14 free fermions in a polyomino of 16 squares

· · A B · ·
· C D E F G
H I J K L M
N O P · · ·

A to P are unit squares. Spinless fermions fill the lowest 14 levels λₙ of the continuum −∇² in their union, which has hard walls. Bound each level and the total energy. What would spin change?

Bounds are rounded outwards (lower ones down, upper ones up). Gaps and percentages come from the printed bounds.

With area 16, the Li–Yau bound on the sum is 2π×14²/16 ≥ 76.96. Cutting the region into rectangles, and freeing each side that isn't entirely wall, lowers every level. A rectangle's levels are π² times the sum of (half-waves/length)² along x and y:

piece | size | hard on | levels/π²
ADJP | 1×4 | bottom, top | 0 + (1/4)² = 1/16; 0 + (1/2)² = 1/4; 0 + (3/4)² = 9/16; 0 + 1 = 1; 1 + (1/4)² = 17/16; too high: 1 + (1/2)² = 5/4
BEK, CIO | 1×3 | bottom, top | 0 + (1/3)² = 1/9; 0 + (2/3)² = 4/9; 0 + 1 = 1; too high: 1 + (1/3)² = 10/9
FGLM | 2×2 | right, bottom, top | (1/4)² + (1/2)² = 5/16; (3/4)² + (1/2)² = 13/16; (1/4)² + 1 = 17/16; too high: (3/4)² + 1 = 25/16
HN | 1×2 | left, bottom, top | (1/2)² + (1/2)² = 1/2; too high: (1/2)² + 1 = 5/4

Hard partitions raise every level:

piece | size | levels/π²
AB, OP | 2×1 | (1/2)² + 1 = 5/4; 1 + 1 = 2; too high: (3/2)² + 1 = 13/4
CDEFGIJKLM | 5×2 | (1/5)² + (1/2)² = 29/100; (2/5)² + (1/2)² = 41/100; (3/5)² + (1/2)² = 61/100; (4/5)² + (1/2)² = 89/100; (1/5)² + 1 = 26/25; (2/5)² + 1 = 29/25; 1 + (1/2)² = 5/4; (3/5)² + 1 = 34/25; (4/5)² + 1 = 41/25; (6/5)² + (1/2)² = 169/100; 1 + 1 = 2; too high: (7/5)² + (1/2)² = 221/100
HN | 1×2 | 1 + (1/2)² = 5/4; 1 + 1 = 2; too high: 1 + (3/2)² = 13/4

Crouzeix–Raviart levels μₙ on triangles of diameter at most h give 1/λₙ ≤ 1/μₙ + (0.1893h)² (Liu). This proves λ₁₆ ≥ 16.6, which lets the Lehmann–Goerisch method turn 15 piecewise polynomial Ritz functions into lower bounds. Level by level, there are four lower bounds and two upper ones:

n | ≥ cut | ≥ enclosing 6×4 box | ≥ Liu | ≥ Lehmann | ≤ Ritz | ≤ partitioned
1 | 0.61 | 0.89 | 1.85 | 1.87058 | 1.87060 | 2.87
2 | 1.09 | 1.71 | 3.00 | 3.01932 | 3.01933 | 4.05
3 | 1.09 | 2.74 | 4.06 | 4.08633 | 4.08635 | 6.03
4 | 2.46 | 3.08 | 5.58 | 5.62779 | 5.62781 | 8.79
5 | 3.08 | 3.56 | 6.08 | 6.14363 | 6.14365 | 10.27
6 | 4.38 | 4.93 | 7.16 | 7.22587 | 7.22590 | 11.45
7 | 4.38 | 5.00 | 8.46 | 8.54353 | 8.54356 | 12.34
8 | 4.93 | 5.82 | 10.05 | 10.17925 | 10.17932 | 12.34
9 | 5.55 | 6.64 | 10.44 | 10.54669 | 10.54676 | 12.34
10 | 8.01 | 6.85 | 11.35 | 11.47747 | 11.47754 | 12.34
11 | 9.86 | 7.47 | 12.49 | 12.65690 | 12.65701 | 13.43
12 | 9.86 | 8.01 | 12.75 | 12.90527 | 12.90538 | 16.19
13 | 9.86 | 9.32 | 12.92 | 13.10519 | 13.10532 | 16.68
14 | 10.48 | 9.93 | 15.16 | 15.37979 | 15.38042 | 19.74

Below, bracketing sums the cut and partitioned columns, and the finer Liu row and the last row sum theirs. The other rows are separate runs. Rows with a polynomial degree use Lehmann–Goerisch and Ritz, on meshes that are plain or graded towards the re-entrant corners. Liu's totals are compared with the last upper bound.

method | size | total ≥ | total ≤ | gap/upper | time
bracketing | 5 and 4 pieces | 75 | 159 | 53% | –
Liu, h = 0.50 | 364 edges | 105.6 | – | 14% | 60 ms
Liu, h = 0.13 | 6064 edges | 121.3 | – | 1.2% | 0.9 s
degree 2 | 109 functions | no bound, as Ritz value 15 is 17.15 | 127.2 | – | 10 ms
degree 3 | 259 functions | 119.7 | 123.3 | 2.9% | 50 ms
degree 3, graded | 667 functions | 121.6 | 123.0 | 1.1% | 90 ms
degree 5, graded | 3071 functions | 122.7676 | 122.7690 | 0.0011% | 0.3 s

With spin ½, the 14 particles can share orbitals.

up, down | lower | upper | share of the polarized energy
13, 1 | 109.25 | 109.26 | 89%
12, 2 | 99.172 | 99.174 | 81%
11, 3 | 90.353 | 90.355 | 74%
10, 4 | 83.324 | 83.325 | 68%
9, 5 | 77.990 | 77.992 | 64%
8, 6 | 74.669 | 74.671 | 61%
7, 7 | 73.034 | 73.035 | 59%